Two strictly correlated electrons in an exponential cloud with a Gaussian core

In continuous three-dimensional space, two electrons have a density ρ that is the sum of a part ∝ exp(−r²), holding 1, and a part ∝ exp(−0.4r), holding 1. Pairs at distance d repel with w = exp(−d/5)/d. V is the least mean repulsion of any plan, a joint distribution of the two positions with density ρ.

Bounds on the repulsion are rounded outwards (lower ones down, upper ones up). Gaps come from the printed numbers.

The distance is at most r₁ + r₂, with equality on opposite sides of the centre. Its mean is therefore at most ∫rρ ≈ 1·1.128 + 1·7.5 = 8.628, and as w is falling and convex, V ≥ w(∫rρ) ≥ 0.0206. Convexity also makes it best to match small radii with large ones, since swapping partners brings two distances closer together whenever one pair has both larger radii. With N(r) the mean number within r, the optimal plan has N(r₁) = t and N(r₂) = 2 − t, for t uniform in (0, 1). The two radii meet at r = 1.99.

To bound its energy, cut t into K equal slices. Since w is convex, a pair's mean repulsion in a slice is at least w at its mean distance (Jensen), and at most the chord of w there, drawn across all distances that the positions' ranges allow (w at the least, if they are unbounded). For K = 5, with the chords from unrounded radii:
t | inner radius | outer radius | mean distance | repulsion ≥ | ≤
0 to 0.2 | 0 to 0.705 | 10.7 to ∞ | 0.5105 + 14.29 | 0.0035 | 0.0111
0.2 to 0.4 | 0.705 to 0.958 | 7.76 to 10.7 | 0.8355 + 9.101 | 0.0137 | 0.0156
0.4 to 0.6 | 0.958 to 1.20 | 5.71 to 7.76 | 1.08 + 6.70 | 0.0271 | 0.0294
0.6 to 0.8 | 1.20 to 1.48 | 3.84 to 5.71 | 1.332 + 4.782 | 0.0481 | 0.0528
0.8 to 1 | 1.48 to 1.99 | 1.99 to 3.84 | 1.697 + 2.820 | 0.0897 | 0.1038

Averaging over the slices, with the last upper bound standing for V in gap/V:
K | V ≥ | V ≤ | gap/V | time
1 | 0.0206 | 0.3367 | 846% | <0.01 s
2 | 0.0321 | 0.0710 | 104% | <0.01 s
5 | 0.03642 | 0.04254 | 16% | 0.01 s
20 | 0.03731 | 0.03771 | 1.1% | 0.04 s
100 | 0.0373692 | 0.0373866 | 0.047% | 0.1 s
500 | 0.03737188 | 0.03737269 | 0.0022% | 0.7 s

The dual certificate is the Kantorovich potential u, with u′(r) = w′(r + f), where f is the partner's radius, and u(∞) = 0. Then u(r₁) + u(r₂) − w(d) is greatest on the plan, where it equals 0.1733, so V = ∫ρu − 0.1733. Uncertified values:
r | N(r) | f | w(r + f) | u(r) | u(f)
0.24 | 0.010 | 21.0 | 0.0007 | 0.1733 | 0.0007
0.42 | 0.051 | 15.7 | 0.0025 | 0.1732 | 0.0026
0.63 | 0.151 | 11.8 | 0.0067 | 0.1730 | 0.0071
0.84 | 0.302 | 9.01 | 0.0142 | 0.1723 | 0.0151
1 | 0.436 | 7.364 | 0.0224 | 0.1714 | 0.0243
1.2 | 0.602 | 5.69 | 0.0366 | 0.1695 | 0.0404
1.4 | 0.749 | 4.3266 | 0.0556 | 0.1662 | 0.0626
1.7 | 0.909 | 2.675 | 0.0953 | 0.1572 | 0.1114
2.3 | 1.052 | 1.8056 | 0.1072 | 0.1279 | 0.1525
4.8 | 1.302 | 1.33 | 0.0479 | 0.0536 | 0.1676
7.8 | 1.603 | 0.954 | 0.0198 | 0.0214 | 0.1717
12 | 1.857 | 0.616 | 0.0064 | 0.0067 | 0.1730